Slicing a valley into transverse oscillators

(a) A particle in two dimensions has H = −∇² + V with V = x⁴/2 − x² + (2x² + 4)²y² (ħ²/2m = 1). E₀ is its lowest energy. Bound E₀ from below by solving for y at fixed x, and from above by a trial state.
(b) As in (a), with V = x⁴/2 − 2x² + (2x² + 4)²y².
(c) As in (a), with V = x⁴/2 − 3x² + (2x² + 4)²y².

Bounds are rounded outwards (lower ones down, upper ones up). Gaps and percentages come from the rounded numbers as printed.

(a) At fixed x the y oscillator has energy at least 2x² + 4. So E₀ is at least the lowest level of a particle on the line, for which now V = x⁴/2 + x² + 4. Its ground state is even, so work on x > 0. For real W(x), integrating ‖ψ′ + Wψ‖² by parts gives H = A†A + U, with A = d/dx + W and U = V + W′ − W² (W(0) = 0 leaves no boundary term). As A†A ≥ 0, E₀ ≥ inf U, and a number lies under U if the difference can be written with no negative term.

With W = ax, U = x⁴/2 + (1 − a²)x² + a + 4, and inf U is largest near a = 1.19. For W = 5x/4,
  W′ = 5/4 and W² = 25x²/16
  U = x⁴/2 − 9x²/16 + 21/4
  U − 2607/512 = x⁴/2 − 9x²/16 + 81/512 = (1/2)(x² − 9/16)² ≥ 0
so E₀ ≥ 2607/512 > 5.091.

With W = bx² + ax, U = (1/2 − b²)x⁴ − 2abx³ + (1 − a²)x² + 2bx + a + 4, and inf U is largest near a = 1.18 and b = 0.164. For W = x²/8 + 19x/16,
  W′ = x/4 + 19/16 and W² = x⁴/64 + 19x³/64 + 361x²/256
  U = 31x⁴/64 − 19x³/64 − 105x²/256 + x/4 + 83/16
  U − 31/6 = (x − 4/5)²(31x²/64 + 725x/1536 + 25/768) + 47x³/7680 + x²/400 ≥ 0
so E₀ ≥ 31/6 > 5.166.

Upper bound, in the plane. Under ψ², let x and y be independent Gaussians with variances α and β, and means 0. The Gaussian has ⟨H⟩ = 1/(4α) + 1/(4β) + 3α²/2 − α + β(12α² + 16α + 16), and α = 3/10 and β = 1/10 give E₀ ≤ 5/6 + 5/2 − 33/200 + 547/250 = 16069/3000 < 5.357.

So 5.166 ≤ E₀ ≤ 5.357, a gap of 3.3% of the zero-point energy (5.76). Numerically (uncertified) E₀ ≈ 5.2600. On the same scale the lower bounds 5.091 and 5.166 miss it by 2.9% and 1.6%, and the upper by 1.7%. The problem on the line has its level near 5.2419, so slicing causes 19% of the best lower bound's miss.

(b) At fixed x the y oscillator has energy at least 2x² + 4. So E₀ is at least the lowest level of a particle on the line, for which now V = x⁴/2 + 4.

With W = ax, U = x⁴/2 − a²x² + a + 4, and inf U is largest near a = 0.793. For W = 2x/3,
  W′ = 2/3 and W² = 4x²/9
  U = x⁴/2 − 4x²/9 + 14/3
  U − 370/81 = x⁴/2 − 4x²/9 + 8/81 = (1/2)(x² − 4/9)² ≥ 0
so E₀ ≥ 370/81 > 4.567.

With W = bx² + ax, U = (1/2 − b²)x⁴ − 2abx³ − a²x² + 2bx + a + 4, and inf U is largest near a = 0.750 and b = 0.250. For W = x²/4 + 3x/4,
  W′ = x/2 + 3/4 and W² = x⁴/16 + 3x³/8 + 9x²/16
  U = 7x⁴/16 − 3x³/8 − 9x²/16 + x/2 + 19/4
  U − 19/4 = 7x⁴/16 − 3x³/8 − 9x²/16 + x/2 = x(x − 1)²(7x/16 + 1/2) ≥ 0
so E₀ ≥ 19/4 = 4.75.

Upper bound, in the plane. The Gaussian has ⟨H⟩ = 1/(4α) + 1/(4β) + 3α²/2 − 2α + β(12α² + 16α + 16), and α = 2/5 and β = 1/10 give E₀ ≤ 5/8 + 5/2 − 14/25 + 304/125 = 4997/1000 = 4.997.

So 4.750 ≤ E₀ ≤ 4.997, a gap of 3.6% of the zero-point energy (6.86). Numerically (uncertified) E₀ ≈ 4.8634. On the same scale the lower bounds 4.567 and 4.750 miss it by 4.3% and 1.7%, and the upper by 1.9%. The problem on the line has its level near 4.8416, so slicing causes 19% of the best lower bound's miss.

(c) At fixed x the y oscillator has energy at least 2x² + 4. So E₀ is at least the lowest level of a particle on the line, for which now V = x⁴/2 − x² + 4.

With W = ax², U = (1/2 − a²)x⁴ − x² + 2ax + 4, and inf U is largest near a = 0.640. For W = x²/2,
  W′ = x and W² = x⁴/4
  U = x⁴/4 − x² + x + 4
  U − 4 = x⁴/4 − x² + x = x(x − 1)²(x/4 + 7/16) + (1/16)x(x − 3)² ≥ 0
so E₀ ≥ 4.

With W = bx² + ax, U = (1/2 − b²)x⁴ − 2abx³ − (a² + 1)x² + 2bx + a + 4, and inf U is largest near a = 0.145 and b = 0.444. For W = x²/2 + x/8,
  W′ = x + 1/8 and W² = x⁴/4 + x³/8 + x²/64
  U = x⁴/4 − x³/8 − 65x²/64 + x + 33/8
  U − 33/8 = x⁴/4 − x³/8 − 65x²/64 + x = x(x − 3/2)²(x/4 + 39/640) + (361/640)x(x − 47/38)² ≥ 0
so E₀ ≥ 33/8 > 4.12.

Upper bound, in the plane. The Gaussian has ⟨H⟩ = 1/(4α) + 1/(4β) + 3α²/2 − 3α + β(12α² + 16α + 16), and α = 2/5 and β = 1/10 give E₀ ≤ 5/8 + 5/2 − 24/25 + 304/125 = 4597/1000 < 4.60.

So 4.12 ≤ E₀ ≤ 4.60, a gap of 5.4% of the zero-point energy (8.82). Numerically (uncertified) E₀ ≈ 4.322. On the same scale the lower bounds 4.00 and 4.12 miss it by 3.7% and 2.3%, and the upper by 3.2%. The problem on the line has its level near 4.294, so slicing causes 14% of the best lower bound's miss.